Pairing of 10 active electrons in levels of a ring: quasi-spin bounds

Above three frozen levels, the model keeps four levels (m=±3, m=±4, m=±5, m=±6) at ε = 0, 7, 16, 27 (in model units), with room for Ω = 2, 2, 2, 2 time-reversed pairs. All 10 electrons are paired (seniority 0). With p_j pairs in level j, and S₊ = Σ S_j₊ creating a pair in any state,
H = 14 p₂ + 32 p₃ + 54 p₄ − G S₊S₋, G = 3.
Bound the lowest energy E in this sector.

Bounds are rounded outwards (lower ones down, upper ones up), and the terms that go into them to the safe side. Gaps come from the printed numbers, unless stated otherwise.

The levels are quasi-spins 1, 1, 1, 1, with S_j₊S_j₋ = p_j(Ω_j − p_j + 1). The Fermi sea p = (2, 2, 1, 0) gives E ≤ 60 − 3·(2·1 + 2·1 + 1·2) = 42. The total quasi-spin is ≤ 4, so its Casimir gives S₊S₋ ≤ 5·4 = 20 and E ≥ 60 − 3·20 = 0. The state φ that attains 20 fills each level to 5/8, and has energy (5/8)·200 − 60 ≤ 65.00.

Pair vibrations (RPA). Close the lowest three levels, with six pairs and energy 92. Let b = S_j₋/√Ω_j above and S_j₊/√Ω_j below. Then b†b is at most the number of excitations and [b, b†] ≤ 1, so Bogoliubov's sum of squares for true bosons, if stable, still bounds H from below. Give the bosons the coupling 1.8, and bound the other 1.2 of G by the Casimir. The modes solve
2/z + 2/(z − 14) + 2/(z − 32) + 2/(54 − z) = 1/1.8.
At z = 38.861 the left side is at most 0.05147 + 0.08045 + 0.29151 + 0.13211 < 1/1.8, so this chemical potential is stable, and the roots below that are ≤ 2.63, 17.784 and 38.861. Their shifts from the closed levels give the zero-point energy, and the missing pair counts at the chemical potential, so E ≥ 92 − 38.861 − (2.63 − 0) − (17.784 − 14) − (38.861 − 32) − 1.2·20 ≥ 15.86.

Cauchy–Schwarz. Here the hole ordering S₊S₋ = S₋S₊ + 2 does better. With weights w = 0.12, 0.17, 0.33, 0.38 of sum 1, S₋S₊ ≤ Σ S_j₋S_j₊/w_j, so H ≥ Σ f_j(p_j) − 6 with convex f_j:
f₁ = −(3/0.12)(p + 1)(2 − p), increments 0, 50.00
f₂ = 14 p − (3/0.17)(p + 1)(2 − p), increments 14.00, 49.29
f₃ = 32 p − (3/0.33)(p + 1)(2 − p), increments 32.00, 50.18
f₄ = 54 p − (3/0.38)(p + 1)(2 − p), increments 54.00, 69.79
The 5 smallest increments end at 50.00 (next: 50.18) and give p = (2, 2, 1, 0), so E ≥ 0 + 28 + 13.818 − 15.79 − 6 ≥ 20.02.

Two-level pieces. Write H as a sum of three pieces, each with one step of the spectrum and a share of G, so that E is at least the sum of their minima. With q pairs above level k, a piece is tridiagonal in q, for two quasi-spins that Perron–Frobenius makes maximal.
k | piece | quasi-spins | q | lowest ≥
1 | 14 q − 0.03 S₊S₋ | 1, 3 | 3 to 5 | 41.578
2 | 18 q − 1.47 S₊S₋ | 2, 2 | 1 to 4 | 2.422
3 | 22 q − 1.5 S₊S₋ | 3, 1 | 0 to 2 | −17.605
Piece 1 has diagonal (41.58, 55.58, 69.7) and off-diagonal −0.03·(√24, √20). Shifted by −41.578, its pivots are 0.00200, 3.20, 28 > 0.
Piece 2 has diagonal (6.24, 18.36, 36.36, 60.24) and off-diagonal −1.47·(√24, 6, √24). Shifted by −2.422, its pivots are 3.82, 2.35, 0.899, 0.12 > 0.
Piece 3 has diagonal (−15, 1, 23) and off-diagonal −1.5·(√20, √24). Shifted by 17.605, its pivots are 2.61, 1.33, 0.020 > 0.
Summing all three, E ≥ 26.39.

Barta. No off-diagonal element of H is positive, so E is at least the least local energy Hψ/ψ of any ψ > 0. With the amplitude Π x_j^p_j on each placement of the 5 pairs, Hψ/ψ = Σ 2ε_j p_j − G[5 + (Σ p_j/x_j)(Σ (Ω_j − p_j) x_j)]. For x = 1, 0.771, 0.421, 0.181, the five lowest of the 16 fillings p and the highest are
(2, 2, 1, 0): 60 − 3·(5 + 6.97·0.783) ≥ 28.62
(0, 1, 2, 2): 186 − 3·(5 + 17.098·2.771) ≥ 28.86
(1, 0, 2, 2): 172 − 3·(5 + 16.8004·2.542) ≥ 28.88
(2, 0, 1, 2): 140 − 3·(5 + 15.4251·1.963) ≥ 34.16
(1, 1, 1, 2): 154 − 3·(5 + 15.7221·2.192) ≥ 35.61
(0, 2, 2, 1): 146 − 3·(5 + 12.87·2.181) ≥ 46.79
So E ≥ 28.62.

The projected BCS state (S₁₊ + 0.69 S₂₊ + 0.3 S₃₊ + 0.11 S₄₊)⁵|0⟩/5! has a squared norm of about 0.0647, the t⁵ coefficient of (1 + t)² (1 + 0.4761 t)² (1 + 0.09 t)² (1 + 0.0121 t)². It has ⟨p⟩ ≈ 1.90, 1.80, 1.10, 0.198 and, from unrounded values, Σ 2ε_j⟨p_j⟩ ≤ 71.0234 and ⟨S₊S₋⟩ ≥ 12.64677, so E ≤ 71.0234 − 3·12.64677 ≤ 33.084. Barta's least and greatest local energies Hψ/ψ for a converged ψ > 0 (16 components, 10 ms) give 32.911 ≤ E ≤ 32.912, with ⟨p⟩ ≈ 1.91, 1.81, 1.09, 0.198. That upper bound is a gain of 9.088 on the sea, of which this projected state misses 1.9%.

The column G = 3 gives the gap from each lower bound above to 32.912, as a share of that gain. The other two use their own gains, and retuned, unrounded bounds.
method | G = 0.75 | G = 3 | G = 12 | time
Casimir | 2273% | 362% | 50% | <1 ms
bosons | 74% | 188% | 36% | 90 ms
Cauchy–Schwarz | 750% | 142% | 66% | 40 ms
two-level pieces | 433% | 72% | 3.7% | 40 ms
Barta | 183% | 47% | 2.5% | 20 ms